Choosing N-representability conditions beyond P, Q and G: 7 electrons in 7 orbitals of CH₂=CH···H···SCH₃ with H1 1.12 Å from C2 and 2.03 Å from S

The reacting complex CH₂=CH···H···SCH₃, with H1 1.12 Å from C2 and 2.03 Å from S, in a straight line. Bond lengths in Å: C2–H4 1.08; S–C8 1.82. We keep 7 electrons in 7 localized ROHF/6-31G orbitals of the doublet, and freeze the other 34. Filled in the mean field: 1 = σ(C2–H4), 2 = σ(S–C8), 3 = σ(H1–C2). Half filled: 4 = p(S). Empty: 5 = σ*(S–C8), 6 = σ*(H1–C2), 7 = σ*(C2–H4).

H = Σ h_pq E_pq + ½ Σ (pq|rs)(E_pq E_rs − δ_qr E_ps), where E_pq = a_p†a_q + b_p†b_q, and a and b annihilate up and down electrons. Our bounds are for this finite model, defined by these rounded integrals, with h_pq = h_qp, (pq|rs) = (qp|rs) = (rs|pq) and all others zero. Repulsion integrals under 8 were replaced by their mean field. All energies are in millihartree.
h11 = −2605, h22 = −2336, h33 = −2764, h44 = −1975, h55 = −1609, h66 = −1888, h77 = −1700, h13 = −141, h14 = −15, h16 = 61, h17 = −191, h23 = −14, h24 = 24, h25 = −75, h34 = −61, h36 = 50, h37 = −46, h45 = 1, h46 = 105, h47 = −24, h56 = −4, h57 = −5, h67 = 50
(11|11) = 689, (11|22) = 147, (11|33) = 395, (11|44) = 168, (11|55) = 143, (11|66) = 407, (11|77) = 643, (22|22) = 576, (22|33) = 202, (22|44) = 379, (22|55) = 510, (22|66) = 211, (22|77) = 145, (33|33) = 665, (33|44) = 254, (33|55) = 197, (33|66) = 635, (33|77) = 403, (44|44) = 458, (44|55) = 363, (44|66) = 266, (44|77) = 167, (55|55) = 498, (55|66) = 205, (55|77) = 142, (66|66) = 653, (66|77) = 416, (77|77) = 649
(13|13) = 16, (16|16) = 20, (17|17) = 158, (24|24) = 21, (25|25) = 131, (34|34) = 22, (36|36) = 157, (37|37) = 20, (45|45) = 18, (46|46) = 21, (67|67) = 21
(11|13) = 18, (11|14) = −18, (11|34) = 49, (11|36) = −89, (11|37) = 29, (11|46) = −50, (11|47) = 10, (22|14) = 10, (22|25) = −33, (22|34) = −31, (22|36) = 26, (22|46) = 37, (33|13) = 19, (33|16) = −32, (33|17) = 94, (33|24) = −12, (33|25) = 20, (33|34) = 63, (33|36) = 21, (33|46) = −52, (44|14) = 13, (44|16) = −8, (44|17) = 17, (44|25) = 77, (44|34) = −37, (44|36) = 33, (44|46) = 42, (55|14) = 9, (55|25) = −48, (55|34) = −29, (55|36) = 24, (55|46) = 35, (66|13) = 13, (66|16) = −26, (66|17) = 102, (66|24) = −12, (66|25) = 24, (66|34) = 53, (66|36) = 33, (66|46) = −50, (77|13) = 12, (77|14) = −18, (77|17) = −8, (77|34) = 51, (77|36) = −95, (77|37) = 22, (77|46) = −52, (77|47) = 9
(13|16) = −15, (13|17) = 12, (13|36) = −12, (13|37) = 14, (13|67) = −13, (16|37) = −13, (16|67) = 17, (17|34) = 17, (17|36) = −38, (17|46) = −17, (17|47) = −9, (17|67) = 10, (24|45) = 18, (25|34) = −9, (25|46) = 12, (34|36) = −25, (34|46) = −16, (36|46) = 22, (36|67) = −9, (37|67) = −17

How cheaply can we bound the energy E of the lowest doublet to within 0.2? The variational 2-RDM (two-electron reduced density matrix) lower bound, or bootstrap, is a semidefinite program. Its unknowns are the one- and two-body moments (expectation values), and it minimizes ⟨H⟩ under conditions that the true state meets. The moments that it finds, the minimizer, need not be those of any state. They can be taken real, and averaged over spin rotations. For an open shell, averaging over rotations makes the program smaller but the bound weaker. We start with the sum rules ⟨N⟩ = 7, ⟨E_pq N⟩ = 7⟨E_pq⟩ and ⟨S²⟩ = ¾, and with ⟨O†O⟩ ≥ 0 for every O that removes two electrons (the P condition), adds two (Q) or moves one (G). At each step we try further conditions, going on to larger ones, up to a limit, if none gains much. We shortlist them by their results, and from that list keep the cheapest that meets the target, or else the cheapest that gains at least half as much as the best.

For orbital 1, say, α1 = a1†a1, β1 = b1†b1, α1′ = 1 − α1, n1 = E11, m1 = 2 − n1, q1 = n1 − 1, S1 is its spin, and z1, s1 and d1 project on zero, single and double occupation. A configuration lists the number of electrons in each orbital. The upper bound comes from a trial state, here the lowest doublet eigenvector, at −10997.787. Its main configurations, with their weights rounded down, are 2221000 97.0%, 2021200 0.96%, 0221002 0.74%, 2201020 0.71%, 2121100 0.18%, 1211011 0.08%. Numbers are computed in floating point unless they are called proved. Proved bounds are rounded outwards. Unproved energies and gains can be off by 1 in their last digit, as we round them so that they add up. Working uses the printed numbers, an expectation value given without working uses the unrounded moments, and a 0 may be a small number rounded.

Step 1. P, Q and G give −11001.521, which leaves a gap of 3.734. We show a few of the moments, rounded, in units of 10⁻⁴. We mostly pick ones that differ a lot from the trial state's, or that a test below depends on.
moment | meaning | trial state | minimizer
d7 | σ*(C2–H4) doubly occupied | 77 | 84
m2n5 | holes in σ(S–C8) times electrons in σ*(S–C8) | 412 | 475
m3n6 | holes in σ(H1–C2) times electrons in σ*(H1–C2) | 320 | 361
S4·S6 | spin correlation of p(S) and σ*(H1–C2) | −3 | −53
S4·S7 | spin correlation of p(S) and σ*(C2–H4) | 0 | 37
E63² | a pair from σ(H1–C2) to σ*(H1–C2) | −1697 | −1776
E42E54 | electrons from σ(S–C8) to p(S) and from p(S) to σ*(S–C8) | −564 | −879
Against the trial state, the minimizer changes the terms of H that move no electrons by +4.68. Among the others, it saves most on moving a pair from σ(H1–C2) to σ*(H1–C2) (−1.23), then an electron from σ(S–C8) to σ*(S–C8) (−1.20), then an electron from σ(H1–C2) to σ*(H1–C2) (−0.87).

To find the numbered tests, we scan thousands of simple inequalities at the minimizer, and pick a few that it breaks, favouring short ones with a large estimated gain. For contrast, we sometimes add one that it meets.

(1) X = α4 + α6 − α3′ takes integer values, so X(X − 1) ≥ 0.
⟨½X(X − 1)⟩ = ⟨α3′ − α3′α4 − α3′α6 + α4α6⟩ = 96 − 60 − 90 + 27 = −27, which is impossible. The trial state gives 1.7.

Erdahl's T1 condition is ⟨O†O + OO†⟩ ≥ 0 for any sum O of products of three annihilators. The three-body terms cancel.
(2) This tests the amplitude for moving an electron from σ(S–C8) to σ*(S–C8) with the T1 operators u = a2b4a5, v = a2b2a4 and w = a4a5b5, writing (u,v) for ⟨u†v + vu†⟩.
(u,u) = ⟨α2β4α5 + α2′β4′α5′⟩ = ⟨α2′ − α2′β4 − α2′α5 + β4α5⟩ = 119 − 65 − 119 + 58 = −7, which is already impossible
(v,v) = ⟨α2β2α4 + α2′β2′α4′⟩ = ⟨α4 + α2′β2′ − α2′α4 − β2′α4⟩ = 5005 + 118 − 56 − 65 = 5002
(w,w) = ⟨α4α5β5 + α4′α5′β5′⟩ = ⟨1 − α4 − α5 − β5 + α4α5 + α4β5 + α5β5⟩ = 10000 − 5005 − 119 − 119 + 62 + 58 + 119 = 4996
(u,v) = ⟨a5†b4†b2a4⟩ = −301
(u,w) = ⟨−a4†b5†b4a2⟩ = 301
(v,w) = ⟨a5†b5†b2a2⟩ = −1013
For O = 20u + v − w, (O,O) = 400(−7) + 5002 + 4996 + 40(−301) − 40(301) − 2(−1013) = −14856, which is impossible. The trial state gives 1457.

(3) The spin of p(S) can couple to σ*(C2–H4) only while that holds one electron, and S4·S7 is −¾ in a singlet and ¼ in a triplet. So S4·S7 ≤ ¼ s7.
⟨¼ s7 − S4·S7⟩ = ¼(12) − 37 = −34, which is impossible. The trial state gives 3.1.

T2 is like T1, but for products of a creator followed by two annihilators. T2′ extends T2 by letting each of its two squares add its own single annihilators, on any of the same orbitals, to O. Braces limit O to some orbitals. Three sets in braces give the orbitals for each of O's three factors. Doublet or quartet limits O to that spin. We can ask that a few orbitals have a positive reduced density matrix, with only the electron numbers and spins that the other orbitals can complete. Its higher moments are new unknowns, shared with any other condition on those orbitals. Occupation probabilities are only the diagonal of a density matrix: each pattern of up and down electrons on the orbitals gets a nonnegative probability.
A condition's cost is its number of Lagrange multipliers: one for an equation or inequality, and r(r + 1)/2 for each spin block with r rows, which makes 3724 for P, Q and G. Its least eigenvalue is that of its matrix at the current minimizer, in the moments' units, with a row for each distinct product of operators. Its gain is the rise in the bound when we add it and solve again. A density matrix has a row for each allowed state. Higher moments are chosen to make the least eigenvalue as large as possible, even where kept conditions share them.
To search for good orbitals for a type of condition, we estimate the gains of many choices, solve with up to three of the most promising, and list the best. Other candidates may just take the orbitals of a numbered test. In all we solve with 22 conditions, and list 11.
condition | cost | least eigenvalue | gain
(2) with any coefficients | 6 | −36 | 0.706
density matrix of {4,7} | 15 | −17 | 0.068
(1) for every choice of orbitals | 35 | – | 0.198
occupation probabilities of {3,4,6} | 36 | −2.1 | 0.212
(3) for every choice of orbitals | 42 | – | 0.215
T2′ on {4,6} | 81 | −34 | 0.082
density matrix of {3,4,6} | 105 | −2.4 | 0.639
quartet T2 on {1,4,6,7}†{6,7}{1,3,7} | 210 | −26 | 0.695
T1 on {2,4,5,6} | 220 | −59 | 1.155
T1 on {6,7}{1,3,6}{1,3,4,7} | 480 | −49 | 1.558
doublet T2 on {2,5,7}†{2,4}{4,5,7} | 561 | −72 | 0.820
We keep T1 on {2,4,5,6}, and the gap falls to 2.579.

Step 2.
moment | meaning | trial state | minimizer
d7 | σ*(C2–H4) doubly occupied | 77 | 85
m3n5 | holes in σ(H1–C2) times electrons in σ*(S–C8) | 5 | 170
n5n6 | electrons in σ*(S–C8) times electrons in σ*(H1–C2) | 5 | 165
S4·S7 | spin correlation of p(S) and σ*(C2–H4) | 0 | 37
E63² | a pair from σ(H1–C2) to σ*(H1–C2) | −1697 | −1773

(4) W = 3 S1·S7 − S4·S7 vanishes unless σ*(C2–H4) has an unpaired electron. If only orbital 1 has one too, W ≥ −9/4, and if only 4 has, W ≥ −¼. If both have, W is ½ in the quartet and −½ ± ½√13 in the doublets. So, rounding down, W ≥ −(19/8) s7.
⟨(19/8) s7 + 3 S1·S7 − S4·S7⟩ = (19/8)(12) + 3(−9) − 37 = −35.5, which is impossible. The trial state gives 10.6. Mixing in 35.5/46.1 ≈ 77% of the trial state would repair it, so alone it can close at most that much of the gap.

(5) X = β4 + α7 − α1′ takes integer values, so X(X − 1) ≥ 0.
⟨½X(X − 1)⟩ = ⟨α1′ − α1′β4 − α1′α7 + β4α7⟩ = 92 − 58 − 90 + 33 = −23, which is impossible. The trial state gives 1.7.

We solve with 17 conditions, and list 9.
condition | cost | least eigenvalue | gain
(4) alone | 1 | – | 0.079
occupation probabilities of {3,4,6} | 36 | −1.5 | 0.177
(5) for every choice of orbitals | 105 | – | 0.153
density matrix of {1,4,7} | 105 | −4.5 | 0.216
T1 on {1,3,6,7} | 220 | −12 | 0.685
quartet T2 on {3,6,7}†{1,4,6,7}{3,4,6,7} | 465 | −31 | 0.831
T1 on {6,7}{1,3,4,6}{1,3,4,7} | 573 | −51 | 1.614
T2′ on {3,4,6} | 606 | −30 | 0.528
doublet T2 on {1,6,7}†{4,6}{1,3,7} | 666 | −51 | 0.512
We keep quartet T2 on {3,6,7}†{1,4,6,7}{3,4,6,7}, and the gap falls to 1.748.

Step 3. The unit is now 10⁻⁵.
moment | meaning | trial state | minimizer
m2m3 | holes in σ(S–C8) times holes in σ(H1–C2) | 47 | 1756
m3n5 | holes in σ(H1–C2) times electrons in σ*(S–C8) | 47 | 1861
q4n5 | excess electrons in p(S) times electrons in σ*(S–C8) | 0 | 114
S1·S4 | spin correlation of σ(C2–H4) and p(S) | 0 | −293
E63² | a pair from σ(H1–C2) to σ*(H1–C2) | −16970 | −17554

(6) This tests a diagonal element of T2 on σ(S–C8), p(S) and σ*(S–C8), with u = b4†a2a5.
(u,u) = ⟨α2β4′α5 + α2′β4α5′⟩ = ⟨α5 + α2′β4 − α2′α5 − β4α5⟩ = 1123 + 532 − 1045 − 627 = −17, which is impossible. The trial state gives 0.5.

(7) The spin of σ(C2–H4) can't pair fully with p(S) and σ*(C2–H4) at once. They have spin j ≤ 1, and its product with a spin ½ is at least −(j + 1)/2. So S1·(S4 + S7) ≥ −s1.
⟨s1 + S1·S4 + S1·S7⟩ = 121 + (−293) + (−77) = −249, which is impossible. The trial state gives 69. So alone it can close at most 249/318 ≈ 78% of the gap.

The stability condition is ⟨[O†, [H, O]]⟩ ≥ 0 for every combination O of the E_pq, which keeps N and S and so can't lower the energy.
We solve with 19 conditions, and list 11.
condition | cost | least eigenvalue | gain
(7) alone | 1 | – | 0.008
T2 on {4}†{2}{5} | 4 | −17 | 0.047
(7) for every choice of orbitals | 105 | – | 0.008
quartet T2 on {1,2,3}†{1,3,4}{2,3,4} | 171 | −229 | 0.021
T1 on {1,7}{6,7}{1,3,4} | 218 | −314 | 0.338
T1 on {1,3,6,7} | 220 | −75 | 0.320
T2 on {2,4,5} | 423 | −31 | 0.086
doublet T2 on {1,3,6,7}†{1,3}{6,7} | 528 | −95 | 0.308
T1 on {6,7}{1,3,4,6}{1,3,4,7} | 573 | −342 | 0.816
T2′ on {3,4,6} | 606 | −176 | 0.184
stability condition | 1225 | – | 0.000
We keep T1 on {6,7}{1,3,4,6}{1,3,4,7}, and the gap falls to 0.932.

Step 4.
moment | meaning | trial state | minimizer
m2m3 | holes in σ(S–C8) times holes in σ(H1–C2) | 47 | 1404
m2n5 | holes in σ(S–C8) times electrons in σ*(S–C8) | 4119 | 4216
m3n5 | holes in σ(H1–C2) times electrons in σ*(S–C8) | 47 | 1451
q4n5 | excess electrons in p(S) times electrons in σ*(S–C8) | 0 | 99
E63² | a pair from σ(H1–C2) to σ*(H1–C2) | −16970 | −17201
Against the trial state, the minimizer changes the terms of H that move no electrons by +1.57. Among the others, it saves most on moving a pair from σ(H1–C2) to σ*(H1–C2) (−0.36), then two electrons from σ(S–C8) and p(S) to σ*(S–C8) and σ*(H1–C2) (−0.36), then an electron from σ(H1–C2) to σ*(H1–C2) (−0.33).

(8) This tests the amplitude for moving an electron from σ(S–C8) to p(S) with the T2 operators u = b4†a2a5 and v = b2†a2a5.
(u,u) = ⟨α2β4′α5 + α2′β4α5′⟩ = ⟨α5 + α2′β4 − α2′α5 − β4α5⟩ = 1139 + 536 − 1053 − 632 = −10, which is already impossible
(v,v) = ⟨α2β2′α5 + α2′β2α5′⟩ = ⟨α2′ − α2′β2′ − α2′α5 + β2′α5⟩ = 1095 − 989 − 1053 + 1055 = 108
(u,v) = ⟨b4†b2α2′ − b4†b2α5⟩ = −4 − 7 = −11
For O = 7u + v, (O,O) = 49(−10) + 108 + 14(−11) = −536, which is impossible. The trial state gives 85.

(9) X = n5 − m2, the electrons in σ(S–C8) and σ*(S–C8) less 2, takes integer values, so X² ≥ X.
⟨X⟩ = ⟨n5 − m2⟩ = 2277 − 2190 = 87
⟨X²⟩ = ⟨m2 + n5 + 2 z2 + 2 d5 − 2 m2n5⟩ = 2190 + 2277 + 2(989) + 2(1016) − 2(4216) = 45
⟨½X(X − 1)⟩ = ½(45) − ½(87) = −21, which is impossible. The trial state gives 0.2.

(10) An orbital that is empty or doubly occupied acts as a spin ½ (Anderson's pseudospin), which adding a pair flips. W = ¼[(n4 − 1)(n5 − 1) − (E45² + E54²)] is a product of the pseudospins of p(S) and σ*(S–C8). It is ¼ or −¾ if neither is singly occupied, and otherwise 0. So W ≤ ¼(1 − s4).
⟨¼(1 − s4) − W⟩ = ⟨¼ + ¼ q4 − ¼ s4 − ¼ q4n5 + ½ E54²⟩ = 25000 + ¼(62) − ¼(99870) − ¼(99) + ½(−13) = 16.75, so it holds. The trial state gives 38.

We solve with 42 conditions, and list 12. From a long list like this one we also drop some at random, but never the best of all.
condition | cost | least eigenvalue | gain
(8) alone | 1 | – | 0.016
(9) alone | 1 | – | 0.019
density matrix of {4,5} | 15 | 6.9 | 0.000
(9) for every choice of orbitals | 21 | – | 0.019
T2 on {2,4,5} | 423 | −23 | 0.067
T1 on {1,3,4,6,7} | 875 | −39 | 0.140
density matrix of {1,3,4,6} | 943 | −1.4 | 0.242
T1 on {1,2,3,4,6,7} | 2695 | −126 | 0.247
T2′ on {3,4,6,7} | 2928 | −66 | 0.125
all of T1 | 6958 | −284 | 0.331
T2′ on {1,3,4,6,7} | 10455 | −113 | 0.511
T2 on {2,3,4,5,6,7}†{2,3,4,5}{3,4,5,6} | 11421 | −397 | 0.227
We keep all of T1, and the gap falls to 0.601.

Step 5.
moment | meaning | trial state | minimizer
m1q4 | holes in σ(C2–H4) times excess electrons in p(S) | 5 | 84
m2m3 | holes in σ(S–C8) times holes in σ(H1–C2) | 47 | 703
m3n5 | holes in σ(H1–C2) times electrons in σ*(S–C8) | 47 | 782
m3n7 | holes in σ(H1–C2) times electrons in σ*(C2–H4) | 170 | 304
E52E64 | electrons from σ(S–C8) to σ*(S–C8) and from p(S) to σ*(H1–C2) | −1263 | −2746

(11) X = α4 + α6 + α7 − α1′ − α3′ takes integer values, so X(X − 1) ≥ 0.
⟨½X(X − 1)⟩ = ⟨α1′ + α3′ + α1′α3′ − α1′α4 − α1′α6 − α1′α7 − α3′α4 − α3′α6 − α3′α7 + α4α6 + α4α7 + α6α7⟩ = 853 + 921 + 54 − 449 − 45 − 829 − 506 − 824 − 68 + 419 + 437 + 26 = −11, which is impossible. The trial state gives 0.1.

We solve with 4 conditions, and list 3.
condition | cost | least eigenvalue | gain
(11) alone | 1 | – | 0.019
quartet T2 on {2,5}†{2,4,5,6,7}{3,4,5,6,7} | 465 | −13 | 0.016
T2′ on {1,3,4,6,7} | 10455 | −81 | 0.283
We keep T2′ on {1,3,4,6,7}, and the gap falls to 0.318.

Step 6. The unit is now 10⁻⁴.
moment | meaning | trial state | minimizer
m2n6 | holes in σ(S–C8) times electrons in σ*(H1–C2) | 5 | 75
m3n5 | holes in σ(H1–C2) times electrons in σ*(S–C8) | 5 | 75
n5n6 | electrons in σ*(S–C8) times electrons in σ*(H1–C2) | 5 | 75
E52E43 | electrons from σ(S–C8) to σ*(S–C8) and from σ(H1–C2) to p(S) | 128 | 202
E52E64 | electrons from σ(S–C8) to σ*(S–C8) and from p(S) to σ*(H1–C2) | −126 | −269

condition | cost | least eigenvalue | gain
(11) alone | 1 | – | 0.000
stability condition | 1225 | – | 0.000
doublet T2 on {1,2,3,4,5,6}†{3,4,5}{1,2,4,6} | 9591 | −1.8 | 0.013
T2′ on {2,3,4,5,6} | 10455 | −22 | 0.076
quartet T2 | 10878 | −0.68 | 0.004
T2′ on {2,3,4,5,6,7} | 30201 | −22 | 0.089
doublet T2 | 58996 | −14 | 0.130
The last addition has cut the gain of (11) from 0.019 to 0.000. We keep doublet T2, and the gap falls to 0.188.

These six additions cost 77667, and meet the target. Leaving out each addition in turn would lose 0.000, 0.000, 0.000, 0.004, 0.050 and 0.130. So all of T1, the costliest that the target can spare, could now be dropped, which would save 6958 and leave a gap of 0.192. For comparison, P, Q and G would leave 0.620 with all of T1 at a cost of 6958, or 0.051 with all of T2′ at a cost of 74781.

For the member of the multiplet with Sz = S, which S₊ annihilates, instead of the average over rotations, P, Q and G alone would cost 10675 and leave an energy gap of 1.550.

For the conditions that we kept, the Lagrange multipliers write H as a constant plus terms with nonnegative expectation values (a sum-of-squares certificate, too long to print). Rounding them and the trial state, checking in exact arithmetic and rounding the result outwards proves −10997.976 ≤ E ≤ −10997.786.
Evaluating the certificate in the trial state shows where the remaining gap is, rounded so as to add up: 0.003 in P, 0.002 in Q, 0.052 in G, 0.005 in all of T1, 0.058 in T2′ on {1,3,4,6,7} and 0.068 in doublet T2. The other conditions have under 0.001 each.